Three-photon Rabi model with a Kerr term: lowest level of a sector

A doublet (σz = ±1, σ₊ = σ₋† = |↑⟩⟨↓|) couples to an untruncated oscillator a. In units of a's quantum,
H = a†a + 1.5σz + 0.25a†²a² + 0.05(a³ + a†³)(σ₊ + σ₋).
Enclose the lowest energy E among the states that H connects to |0,↓⟩ (no quanta).

Bounds are rounded outwards (lower ones down, upper ones up). Gaps, misses and percentage errors come from the printed numbers.

a³σ₊ annihilates |0,↓⟩, and a†³σ₊ and a†³σ₋ alternately generate |0,↓⟩, |3,↑⟩, |6,↓⟩, |9,↑⟩, |12,↓⟩, …. In this chain d(n) = ⟨n|H|n⟩ and β(n) = ⟨n−1|H|n⟩², counting sites from 0.
|6j,↓⟩: d(2j) = 6j − 1.5 + 0.25(6j)(6j−1) = 9j² + 4.5j − 1.5, β(2j) = 0.0025(6j)(6j−1)(6j−2).
|6j+3,↑⟩: d(2j+1) = (6j+3) + 1.5 + 0.25(6j+3)(6j+2) = 9j² + 13.5j + 6, β(2j+1) = 0.0025(6j+3)(6j+2)(6j+1).
Thus d = −1.5, 6, 12, 28.5, 43.5, 69, 93, 127.5, … and β = 0, 0.015, 0.3, 1.26, 3.3, 6.825, 12.24, 19.95, ….

For any weight q > 0, a link can lower the energy by at most qψ(n)² + (β/q)ψ(n−1)², by a completed square. So H ≥ diag R, with R(n) = d(n) − q(n) − β(n+1)/q(n+1) and q(0) = 0. The weights q(2j) = 0.25(6j)(6j−1) and q(2j+1) = 0.25(6j+3)(6j+2) give
R(2j) = 9j² + 4.5j − 1.5 − 0.25(6j)(6j−1) − 0.01(6j+1) = 5.94j − 1.51,
R(2j+1) = 9j² + 13.5j + 6 − 0.25(6j+3)(6j+2) − 0.01(6j+4) = 5.94j + 4.46.
So R = −1.51, 4.46, 4.43, 10.4, 10.37, … and E ≥ R(0) = −1.51.

Now keep sites 0 to 3 exact. Beyond site 3, R(n) ≥ R(4) = 10.37 ≥ x = −1.5022, so there the pivots of H − x, eliminated inwards by p(n) = d(n) − x − β(n+1)/p(n+1), are at least q(n). From q(4) = 33, rounding down:
p(3): 30.0022 − 3.3/33 → 29.9022
p(2): 13.5022 − 1.26/29.9022 → 13.46
p(1): 7.5022 − 0.3/13.46 → 7.4799
p(0): 0.0022 − 0.015/7.4799 → 0.0001
All are positive, so E ≥ −1.5022. The state ψ = (200, −3) has Σψ² = 40009 and Σdψ² = −60000 + 54 = −59946, and the links subtract 2(600√0.015) ≥ 146.9, so ⟨H⟩ ≤ (−59946 − 146.9)/40009 ≤ −1.5019.

The coupling lowers the level by S = d(0) − E ≈ 0.00201. Each row is a separate certificate, whose pivots keep more digits than the worked ones.
last site kept | lower (pivots) | upper (chain cut there) | gap/S | time
1 | −1.502011 | −1.501999 | 0.0060 | 4 ms
2 | −1.502005436 | −1.502005404 | 1.6e-5 | 4 ms
3 | −1.5020054235 | −1.5020054234 | 5.0e-8 | 5 ms

The bound −1.51 misses by 398% of S, of which 20% is ⟨R⟩ − R(0) and 80% the dropped squares. Uncertified, ⟨a†a⟩ ≈ 8.07e-4 and ⟨σz⟩ ≈ −0.999.

Second-order perturbation theory about site 0 gives −1.5 − 0.015/7.5 ≈ −1.502000000, which is too high by 0.27% of S. Fourth order adds (0.015/7.5²)(0.015/7.5 − 0.3/13.5) ≈ −0.000005393, and the sum, −1.502005393, is too high by 0.0015% of S. Without the odd links (rotating-wave approximation) the lowest level is the unpaired |0,↓⟩, at −1.5, which is too high by 100% of S.

With the couplings scaled by λ, new round weights, and the miss and S taken from each row's upper bound:
λ | bound from the least R | E | its miss/S
0.25 | −1.500625 | [−1.500126, −1.500125] | 400%
0.5 | −1.502500 | [−1.500501, −1.500500] | 400%
1.5 | −1.52250 | [−1.50453, −1.50452] | 398%
2 | −1.54000 | [−1.50809, −1.50808] | 395%
3 | −1.5900 | [−1.5185, −1.5184] | 389%